Density-matrix bounds for diborane (B₂H₆) as the B1–H3 bond stretches, (6e, 6o)

The model geometry is D2h, with these bond lengths in Å: B1–H1, B1–H2, B2–H1, B2–H2 1.32; B1–H3, B1–H4, B2–H5, B2–H6 1.20. Angles: B2–H1–B1 83°, H3–B1–H1 109°. Dihedrals: B2–H1–B1–H2 0°, H3–B1–H1–B2 about 113°. From there B1–H3 is set to r = 1, 1.2, 1.4, 1.7, 2, 2.4 and 3 Å, the pieces moving rigidly. At each point H is the Coulomb Hamiltonian of 6 electrons in the 6 natural orbitals of a ¹A′ CASSCF/cc-pVDZ solution, with 5 inner orbitals (4 a′, 1 a″) kept full. This finite model is defined by its integrals in double precision, and its lower bounds say nothing about the continuum.

Orbitals at 1.2 Å (Cs labels; main atomic weights):
1 (a′): σ(B2–H5, B2–H6); H6 1s 26%, B2 2s 24%, B2 2p 17%
2 (a′): σ(B1–H3); H3 1s 34%, B1 2p 28%, H5 1s 14%
3 (a′): σ(B2–H5, B2–H6); B2 2p 42%, H6 1s 24%, H5 1s 19%
4 (a′): σ*(B2–H6); H6 1s 31%, B2 2s 27%, H3 1s 12%
5 (a′): σ*(B1–H3, B2–H5); H5 1s 32%, B2 2p 19%, H3 1s 19%
6 (a′): σ*(B–H); B2 2p 28%, H3 1s 18%, H6 1s 17%

E(r) is H's lowest singlet eigenvalue, in millihartree (mEh) from −52.815 hartree. The correlation energy will mean its depth below the restricted Hartree–Fock solution of H that is reached from Φ, the closed-shell determinant of these orbitals with most weight in that state. How do the lower bounds hold up along this path, and do MP2 or coupled cluster fall below them?

Energy bounds are rounded outwards (lower ones down, upper ones up), and MP2, CCSD and CCSD(T) energies towards E. The bounds' gaps, and the percentages that follow, come from the printed numbers.

⟨H⟩ is linear in the one- and two-electron density matrices (the moments), so its minimum under conditions that every state obeys is a lower bound, here certified in interval arithmetic. The minimizing moments are called the optimum. With annihilators a, occupations n = a†a and their total N, ⟨B†B⟩ ≥ 0 for any linear combination B of monomials aa (D), a†a† (Q) or a†a (G). For aaa (T1) or a†aa (T2), the three-electron terms cancel in ⟨B†B + BB†⟩ ≥ 0. The moments are spin-invariant, and obey the sum rules ⟨X(N − 6)⟩ = ⟨XS_z⟩ = 0 for X = 1 or a†a.

Full CI gives the trial state Ψ (¹A′), which is numerically exact, so the gaps below are the lower bounds' own slack.
r | natural occupations | weight of Φ | correlation energy | E ≤
1 Å | 1.99 1.98 1.98 0.02 0.02 0.01 | 0.98 | 37.7 | −12.530
1.2 Å | 1.98 1.98 1.98 0.02 0.02 0.01 | 0.97 | 41.4 | −41.343
1.4 Å | 1.98 1.98 1.97 0.03 0.02 0.02 | 0.97 | 46.1 | −31.326
1.7 Å | 1.98 1.98 1.94 0.06 0.02 0.02 | 0.95 | 55.0 | 4.870
2 Å | 1.98 1.98 1.88 0.12 0.02 0.02 | 0.92 | 67.0 | 41.673
2.4 Å | 1.98 1.98 1.74 0.26 0.02 0.02 | 0.85 | 89.4 | 78.139
3 Å | 1.98 1.98 1.44 0.56 0.02 0.02 | 0.71 | 136 | 104.439

Lower bounds, with each gap as a share of the correlation energy:
r | DQ | DQG | DQG+T1 | DQG+T1+T2
1 Å | −44.0 (83%) | −13.293 (2.0%) | −12.595 (0.17%) | −12.533 (0.0080%)
1.2 Å | −76.6 (85%) | −42.141 (1.9%) | −41.413 (0.17%) | −41.346 (0.0072%)
1.4 Å | −68.8 (81%) | −32.190 (1.9%) | −31.407 (0.18%) | −31.331 (0.011%)
1.7 Å | −32.5 (68%) | 3.878 (1.8%) | 4.765 (0.19%) | 4.864 (0.011%)
2 Å | 3.9 (56%) | 40.547 (1.7%) | 41.543 (0.19%) | 41.666 (0.010%)
2.4 Å | 36.6 (46%) | 76.873 (1.4%) | 77.984 (0.17%) | 78.130 (0.010%)
3 Å | 57.8 (34%) | 103.125 (0.97%) | 104.281 (0.12%) | 104.428 (0.0081%)
mean seconds | 0.04 | 0.09 | 0.2 | 1.1

Next is the DQG optimum, uncertified. An eigenvalue is the least value of a condition's mean square over B with coefficients of norm 1 (– if above −10⁻⁵).
r | DQG gap | largest difference from Ψ's occupations | T1 eigenvalue | T2 eigenvalue | gap closed by T1
1 Å | 0.763 | 0.0015 | −0.0012 | −0.0021 | 91%
1.2 Å | 0.798 | 0.0012 | −0.0013 | −0.0022 | 91%
1.4 Å | 0.864 | 0.0015 | −0.0014 | −0.0024 | 91%
1.7 Å | 0.992 | 0.0015 | −0.0016 | −0.0028 | 89%
2 Å | 1.126 | 0.0016 | −0.0022 | −0.0034 | 88%
2.4 Å | 1.266 | 0.0018 | −0.0031 | −0.0042 | 88%
3 Å | 1.314 | 0.0018 | −0.0037 | −0.0049 | 88%

At 1.2 Å, Ψ has the leading weights |222000⟩ 0.975, |121101⟩ 0.0037, |211011⟩ 0.0024 (digits are occupations of that point's natural orbitals, in order). The DQG optimum violates T1, for example on orbitals 1 [σ(B2–H5, B2–H6)], 2 [σ(B1–H3)], 3 [σ(B2–H5, B2–H6)], 4 [σ*(B2–H6)] and 6 [σ*(B–H)]. Take B₁ = a₆↑a₂↑a₁↑ and B₂ = a₄↑a₃↑a₂↑ (braces are anticommutators).
rounded mean of | Ψ | DQG
{B₁†, B₁} = n₁↑n₂↑n₆↑ + (1−n₁↑)(1−n₂↑)(1−n₆↑) = 1 − n₁↑ − n₂↑ − n₆↑ + n₁↑n₂↑ + n₁↑n₆↑ + n₂↑n₆↑ | 0.00337 | 0.00355
{B₂†, B₂} = n₂↑n₃↑n₄↑ + (1−n₂↑)(1−n₃↑)(1−n₄↑) | 0.00409 | 0.00347
{B₁†, B₂} = −[n₂↑ + (1−n₂↑)]a†₁↑a†₆↑a₄↑a₃↑ = −a†₁↑a†₆↑a₄↑a₃↑ | 0.00357 | 0.00367
In the last column the cross term's size exceeds the Cauchy–Schwarz limit √(0.00355×0.00347) = 0.00351. For B = B₁ − B₂, ⟨B†B + BB†⟩ = 0.00355 + 0.00347 − 2×0.00367 = −0.00032, against 0.00032 in Ψ. Alone, this 2×2 block gives E ≥ −42.136, closing 0.6% of the gap.

That optimum also violates T2, for example on orbitals 4 [σ*(B2–H6)], 5 [σ*(B1–H3, B2–H5)] and 6 [σ*(B–H)]. Take B₁ = a†₅↓a₆↑a₄↑, B₂ = a†₄↓a₆↑a₅↑ and B₃ = a†₆↓a₆↑a₅↑.
rounded mean of | Ψ | DQG
{B₁†, B₁} = n₄↑(1−n₅↓)n₆↑ + (1−n₄↑)n₅↓(1−n₆↑) = n₅↓ − n₄↑n₅↓ + n₄↑n₆↑ − n₅↓n₆↑ | 0.00466 | 0.00429
{B₂†, B₂} = (1−n₄↓)n₅↑n₆↑ + n₄↓(1−n₅↑)(1−n₆↑) | 0.00470 | 0.00366
{B₃†, B₃} = n₅↑n₆↑(1−n₆↓) + (1−n₅↑)(1−n₆↑)n₆↓ | 0.00271 | 0.00212
{B₁†, B₂} = −[n₆↑ + (1−n₆↑)]a†₄↑a†₄↓a₅↓a₅↑ = −a†₄↑a†₄↓a₅↓a₅↑ | −0.00209 | −0.00289
{B₁†, B₃} = −[n₆↑ + (1−n₆↑)]a†₄↑a†₆↓a₅↓a₅↑ = −a†₄↑a†₆↓a₅↓a₅↑ | 0.00159 | 0.00061
{B₂†, B₃} = −[n₅↑n₆↑ − (1−n₅↑)(1−n₆↑)]a†₆↓a₄↓ = (1 − n₅↑ − n₆↑)a†₆↓a₄↓ | 0.00165 | 0.00170
For B = B₁ + B₂ − B₃, the last column gives ⟨B†B + BB†⟩ = 0.00429 + 0.00366 + 0.00212 − 2×0.00289 − 2×0.00061 − 2×0.00170 = −0.00033, against 0.00141 in Ψ. Alone, this 3×3 block gains next to nothing.

At 3 Å, where the DQG gap is largest in mEh, Ψ has the leading weights |222000⟩ 0.710, |220200⟩ 0.273, |112011⟩ 0.0052. The DQG optimum violates T2, for example on orbitals 1, 2 [σ(B2–H5, B2–H6)] and 5, 6 [σ*(B2–H5, B2–H6)]. Take B₁ = a†₆↓a₅↑a₂↓ and B₂ = a†₅↓a₅↑a₁↓.
rounded mean of | Ψ | DQG
{B₁†, B₁} = n₂↓n₅↑(1−n₆↓) + (1−n₂↓)(1−n₅↑)n₆↓ = n₆↓ + n₂↓n₅↑ − n₂↓n₆↓ − n₅↑n₆↓ | 0.0067 | 0.0074
{B₂†, B₂} = n₁↓n₅↑(1−n₅↓) + (1−n₁↓)(1−n₅↑)n₅↓ | 0.0044 | 0.0023
{B₁†, B₂} = −[n₅↑ + (1−n₅↑)]a†₂↓a†₅↓a₆↓a₁↓ = −a†₂↓a†₅↓a₆↓a₁↓ | 0.0052 | 0.0052
In the last column the cross term's size exceeds the Cauchy–Schwarz limit √(0.0074×0.0023) = 0.0041. For B = B₁ − 2B₂, ⟨B†B + BB†⟩ = 0.0074 + 4×0.0023 − 4×0.0052 = −0.0042, against 0.0035 in Ψ. Alone, this 2×2 block gives E ≥ 103.245, closing 9.1% of the gap.

That optimum also violates T1, for example on orbitals 1, 2 [σ(B2–H5, B2–H6)] and 5 [σ*(B2–H5, B2–H6)]. Take B₁ = a₅↑a₂↓a₂↑ and B₂ = a₅↑a₁↓a₁↑.
rounded mean of | Ψ | DQG
{B₁†, B₁} = n₂↑n₂↓n₅↑ + (1−n₂↑)(1−n₂↓)(1−n₅↑) = 1 − n₂↑ − n₂↓ − n₅↑ + n₂↑n₂↓ + n₂↑n₅↑ + n₂↓n₅↑ | 0.0065 | 0.0075
{B₂†, B₂} = n₁↑n₁↓n₅↑ + (1−n₁↑)(1−n₁↓)(1−n₅↑) | 0.0029 | 0.0017
{B₁†, B₂} = [n₅↑ + (1−n₅↑)]a†₂↑a†₂↓a₁↓a₁↑ = a†₂↑a†₂↓a₁↓a₁↑ | 0.0041 | 0.0047
In the last column the cross term's size exceeds the Cauchy–Schwarz limit √(0.0075×0.0017) = 0.0036. For B = B₁ − 2B₂, ⟨B†B + BB†⟩ = 0.0075 + 4×0.0017 − 4×0.0047 = −0.0045, against 0.0017 in Ψ. Alone, this 2×2 block gives E ≥ 103.189, closing 4.9% of the gap.

MP2, CCSD (iterated from the CISD amplitudes) and CCSD(T) are floating-point values for the same H, on the restricted Hartree–Fock solution that Φ relaxes to. A ? means that the printed bounds do not decide. Unmarked values lie above E.
r | HOMO–LUMO gap (hartree) | MP2 | CCSD | CCSD(T)
1 Å | 1.15 | −0.3 | −12.510 | −12.523
1.2 Å | 1.12 | −27.4 | −41.320 | −41.335
1.4 Å | 0.96 | −15.0 | −31.299 | −31.316
1.7 Å | 0.73 | 26.0 | 4.911 | 4.885
2 Å | 0.57 | 69.8 | 41.743 | 41.697
2.4 Å | 0.42 | 119.4 | 78.281 | 78.175
3 Å | 0.29 | 169.3 | 104.72 | 104.435 ?
None of the values shown falls below a lower bound.

One point's lower bound and another's upper bound enclose E(3 Å) − E(1.2 Å), which the trial energies put at 145.782.
conditions | at least | at most | width over that
DQG | 103.125 − (−41.343) = 144.468 | 104.439 − (−42.141) = 146.58 | 1.4%
DQG+T1 | 104.281 − (−41.343) = 145.624 | 104.439 − (−41.413) = 145.852 | 0.16%
DQG+T1+T2 | 104.428 − (−41.343) = 145.771 | 104.439 − (−41.346) = 145.785 | 0.0096%
DQG proves that 1.2 Å is the lowest of these points in this orbital space, whereas DQ cannot rule out 1 Å or 1.4 Å.